The transverse-field Ising model on a polyhedron of 4 triangles and 4 pentagons, at Γ = 3

With Pauli matrices on 10 sites, H = C − Γ Σ Xᵢ and C = Σ J ZᵢZⱼ over 16 bonds:
J = 1 on 1–2, 1–7, 1–8, 2–3, 2–4, 3–4, 3–9, 4–5, 4–6, 5–6, 5–10, 6–7, 7–8, 8–9, 8–10, 9–10
Bound the lowest energy E₀.

Bounds are rounded outwards (lower ones down, upper ones up), and the values g(b) are rounded down before they are summed. Errors come from the printed bounds.

C is least, −8, in 18 configurations, such as {2,5,7,9} down, which frustrates 1–8, 3–4, 4–6, 8–10. So −8 − 10×3 = −38 ≤ E₀ ≤ −30, the energy with every X = 1. Give each site half of its bonds' energy, of size at most ½Σ|J|. Xᵢ anticommutes with that, so E₀ ≥ −8×√(3² + 1.5²) − 2×√(3² + 2²) ≥ −34.044.

No off-diagonal element is positive, so E₀ ≥ min Hψ/ψ over configurations, for any ψ > 0 (Barta). Take ψ = r^(C/2) with r = 0.864. If flipping site i raises C by 2bᵢ, then Hψ/ψ = Σ g(bᵢ) with g(b) = −b/2 − 3×0.864ᵇ, which is at least −3.672 at b = 4, −3.435 at 3, −3.24 at 2, −3.092 at 1, −3 at 0, −2.973 at −1, −3.019 at −2, −3.152 at −3, −3.384 at −4. The worst configuration at each value of C:
C | configurations | down spins of the worst | Hψ/ψ
−8 | 18 | {2,5,7,9} | 4g(3) + 4g(1) + 2g(0) ≥ −32.108
−6 | 80 | {1,3,6,8} | 3g(3) + g(2) + 3g(1) + g(0) + 2g(−1) ≥ −31.767
−4 | 160 | {2,5,8} | g(4) + 2g(3) + 2g(1) + g(0) + 4g(−1) ≥ −31.618
−2 | 192 | {1,3,6} | 3g(3) + 2g(1) + g(0) + 2g(−1) + g(−2) + g(−3) ≥ −31.606
0 | 174 | {1,4,6} | g(3) + g(2) + 4g(1) + g(−1) + g(−2) + 2g(−3) ≥ −31.339
2 | 160 | {1,4} | g(4) + g(3) + g(1) + 4g(−1) + g(−2) + 2g(−3) ≥ −31.414
4 | 128 | {2,5} | 2g(3) + g(0) + 4g(−1) + 2g(−3) + g(−4) ≥ −31.45
6 | 64 | {2,4} | g(2) + 2g(1) + 3g(−1) + 3g(−3) + g(−4) ≥ −31.183
8 | 30 | {4} | g(4) + 4g(−1) + 4g(−3) + g(−4) ≥ −31.556
10 | 16 | {1} | g(3) + 2g(−1) + g(−2) + 5g(−3) + g(−4) ≥ −31.544
16 | 2 | {} | 8g(−3) + 2g(−4) ≥ −31.984
So Barta's bound is E₀ ≥ −32.108.

The eigenvector certifies −31.18803 ≤ E₀ ≤ −31.18802. It has mean X ≈ 0.96, and weight ≈ 0.057 on the 18 minima of C. Optimized Barta and Rayleigh bounds, with sizes counted after symmetry, and errors from that upper end relative to the 1.18802 that it gains below −30:
  log ψ ∝ C (1 parameter): −32.085 (76%) and −31.1794 (0.73%)
  a weight per bond (3 parameters): −31.842 (55%) and −31.1810 (0.59%)
  + ZᵢZⱼ at distance 2 (7 parameters): −31.328 (12%) and −31.18762 (0.034%)
  + all ZᵢZⱼ (9 parameters): −31.248 (5.0%) and −31.18796 (<0.01%)
  + any function of each bᵢ (12 parameters): −31.203 (1.3%) and −31.18802 (<0.01%)
Minimizing ⟨H⟩ subject only to ⟨O†O⟩ ≥ 0 needs no enumeration. It gives −31.218 (2.5%; 29 moments) with O spanned by 1 and single Paulis, −31.218 (2.5%; 60 moments) with bond ZZ too and −31.18857 (0.046%; 371 moments, 0.2 s) with all bond strings.

The two simple lower bounds at other fields, each retuned, with wC shared out among the sites and the rest bounded by C's minimum:
Γ | w | anticommutation ≥ | r | Barta ≥ | E₀ ≤
0.25 | 0.1 | −10.18 | 0.494 | −9.12 | −8.66
1 | 0.35 | −16.68 | 0.71 | −14.28 | −12.96
10 | 1 | −101.30 | 0.9529 | −100.73 | −100.38